Ising model on the 1/5-depleted square lattice, with J₁, J₁′, J₂, J₂′ and J₃

The infinite 1/5-depleted square lattice consists of the integer points (x, y) with x + 2y not divisible by 5, with metric R² = x² + y². Each site has a spin σ = ±1, and H = Σ J σᵢσⱼ, counting each pair once, with couplings labelled by symmetry class.

class | R² | example | pairs per site
1 | 1 | (1,0) to (2,0) | 1
1′ | 1 | (0,1) to (1,1) | 1/2
2 | 2 | (1,0) to (0,1), ends share no class-1 neighbours | 1
2′ | 2 | (1,0) to (2,1), ends share 2 class-1 neighbours | 1/2
3 | 4 | (1,0) to (3,0), a site at its midpoint | 1

Bound the ground-state energy per site, E₀, for (J₁, J₁′, J₂, J₂′, J₃) = (20, 13, 6, 20, 6), (−4, 2, 2, 1, −1), (3, 1, 2, 1, −1) and (2, 1, −1, 2, 2).

With spatial averages C = ⟨σᵢσⱼ⟩, the energy per site is E = J₁C₁ + (1/2)J₁′C₁′ + J₂C₂ + (1/2)J₂′C₂′ + J₃C₃. An inequality that holds in every state of a small cluster can be averaged over all the cluster's symmetry images. That makes it a linear constraint on these moments in any configuration, periodic or not. Below, a, b, c, … are the values on a cluster's sites, in order, and brackets give the classes of their pairs. Each step adds a constraint that the last optimum violates, and minimizes E again. The steps were picked from a wider search, with the final certificate known.

For (20, 13, 6, 20, 6), E = 20C₁ + (13/2)C₁′ + 6C₂ + 10C₂′ + 6C₃. Term by term, E ≥ −97/2 at the moments (C₁, C₁′, C₂, C₂′, C₃) = (−1, −1, −1, −1, −1).
On the right triangle a (1,0), b (2,0), c (1,1) [ab, ac in class 1; bc in 2′], ⟨(a+b+c)²⟩ = 3 + 4C₁ + 2C₂′ ≥ 1, as the sum is odd, so L₁ = 1 + 2C₁ + C₂′ ≥ 0. It was −2 at the last optimum; now linear programming gives E ≥ −57/2 at (−1, −1, −1, 1, −1).
On the straight row a (1,0), b (2,0), c (3,0) [ab in 1; bc in 1′; ac in 3], (a+b+c)² ≥ 1 gives L₂ = 1 + C₁ + C₁′ + C₃ ≥ 0. It was −2; now E ≥ −45/2 at (0, −1, −1, −1, 0).
On (1,0), (0,1), (2,1) [ab in 2; ac in 2′; bc in 3], (a+b+c)² ≥ 1 gives L₃ = 1 + C₂ + C₂′ + C₃ ≥ 0. It was −1; now E ≥ −41/2 at (−1/3, −1, −1, −1/3, 1/3).
On (1,0), (0,1), (1,1) [ac in 1; bc in 1′; ab in 2], (a+b+c)² ≥ 1 gives L₄ = 1 + C₁ + C₁′ + C₂ ≥ 0. It was −4/3; now E ≥ −33/2 at (0, −1, 0, −1, 0).
The certificate is E + 33/2 = 7L₁ + 3L₂ + 3L₃ + 3L₄ + (1/2)(1 + C₁′), in which no term is negative. From above, a search of periodic cells suggests σ = −1 only where 2x − y ≡ 2, 4 mod 5 (4-site cell). Per cell 2 of 4, 2 of 2, 2 of 4, 2 of 2 and 2 of 4 pairs are antiparallel, which matches the optimum, so E₀ = −33/2.
Relative to the ordering energy (a uniformly random configuration’s energy minus this one’s), 33/2, the gap went 194%, 73%, 36%, 24%, 0, and dropping one constraint reopens it to 82% (L₁), 24% (L₂), 33% (L₃) or 24% (L₄). For general couplings the multipliers are (J₁ − J₂ + J₂′ − J₃)/4 on L₁, (J₁ − J₂ − J₂′ + 3J₃)/4 on L₂, (J₂ + J₂′ + J₃ − J₁)/4 on L₃, (J₁ + 3J₂ − J₂′ − J₃)/4 on L₄ and (J₁′ + J₂′ − J₁ − J₂ − J₃)/2 on (1 + C₁′). Varying J₂′ alone, the proof holds for 19 ≤ J₂′ ≤ 32. Below 19 the structure is beaten by σ = −1 only where 2x − y ≡ 1, 4 mod 5 (4-site cell), with moments (−1, 1, −1, 1, −1).

For (−4, 2, 2, 1, −1), E = −4C₁ + C₁′ + 2C₂ + (1/2)C₂′ − C₃. With L₁ to L₄, E ≥ −17/2 at (1, −1, −1, −1, 1).
On the sites of L₂, (b+c−a)² ≥ 1 gives L₅ = 1 − C₁ + C₁′ − C₃ ≥ 0. It was −2; now E ≥ −13/2 at (1, 1, −1, −1, 1).
On the sites of L₄, (a+b−c)² ≥ 1 gives L₆ = 1 − C₁ − C₁′ + C₂ ≥ 0. It was −2; now E ≥ −11/2 at (1, −1, −1, 1, −1).
The certificate is E + 11/2 = (1/2)L₃ + (3/2)L₅ + (1/2)L₆ + 2(1 − C₁) + (1 + C₂). Take σ = −1 only where 3x + y ≡ 1, 2, 8, 9 mod 10 (8-site cell). Per cell 0 of 8, 4 of 4, 8 of 8, 0 of 4 and 8 of 8 pairs are antiparallel, which matches the optimum, so E₀ = −11/2.
Relative to the ordering energy, 11/2, the gap went 55%, 18%, 0, and dropping one constraint reopens it to 18% (L₃), 55% (L₅) or 18% (L₆). As C₁′ = −1 − L₆ + (1 − C₁) + (1 + C₂), and C₁′ ≥ −1 always, any configuration within ε of E₀ has −1 ≤ C₁′ ≤ −1 + ε.

For (3, 1, 2, 1, −1), E = 3C₁ + (1/2)C₁′ + 2C₂ + (1/2)C₂′ − C₃. With L₁ to L₆, E ≥ −5 at (−1, 1, −1, 1, 1).
On the sites of L₂, (a+b−c)² ≥ 1 gives L₇ = 1 + C₁ − C₁′ − C₃ ≥ 0. It was −2; now E ≥ −7/2 at (0, 0, −1, −1, 1).
The certificate is E + 7/2 = (1/2)L₁ + (5/4)L₄ + (3/4)L₇ + (3/4)(1 + C₂) + (1/4)(1 − C₃). Take σ = −1 only where y ≡ 0 mod 2 (8-site cell). Per cell 4 of 8, 2 of 4, 8 of 8, 4 of 4 and 0 of 8 pairs are antiparallel, which matches the optimum, so E₀ = −7/2.
Relative to the ordering energy, 7/2, the gap went 43%, 0, and dropping one constraint reopens it to 71% (L₄) or 43% (L₇). Dropping just L₁ costs nothing. The simpler choice of σ = −1 only where 2x − y ≡ 1, 4 mod 5 (4-site cell) has moments (−1, 1, −1, 1, −1), so the certificate's nonzero term is 1 − C₃ = 2, and it lies (1/4)·2 = 1/2 above the lower bound.

For (2, 1, −1, 2, 2), E = 2C₁ + (1/2)C₁′ − C₂ + C₂′ + 2C₃. With L₁ to L₇, E ≥ −4 at (0, 0, 1, −1, −1).
The certificate is E + 4 = (3/4)L₁ + (1/2)L₂ + (1 − C₂) + (1/4)(1 + C₂′) + (3/2)(1 + C₃). Take σ = −1 only where 2x − y ≡ 1, 2, 8, 9 mod 10 (8-site cell). Per cell 4 of 8, 2 of 4, 0 of 8, 4 of 4 and 8 of 8 pairs are antiparallel, which matches the optimum, so E₀ = −4.
Relative to the ordering energy, 4, dropping one constraint reopens the gap to 38% (L₁) or 13% (L₂). For general couplings the multipliers are (2J₁ − J₁′)/4 on L₁, J₁′/2 on L₂, −J₂ on (1 − C₂), (J₁′ + 2J₂′ − 2J₁)/4 on (1 + C₂′) and (2J₃ − J₁′)/2 on (1 + C₃). Varying J₂ alone, the proof holds for J₂ ≤ 0.

The searches whose results were kept took 0.3 s.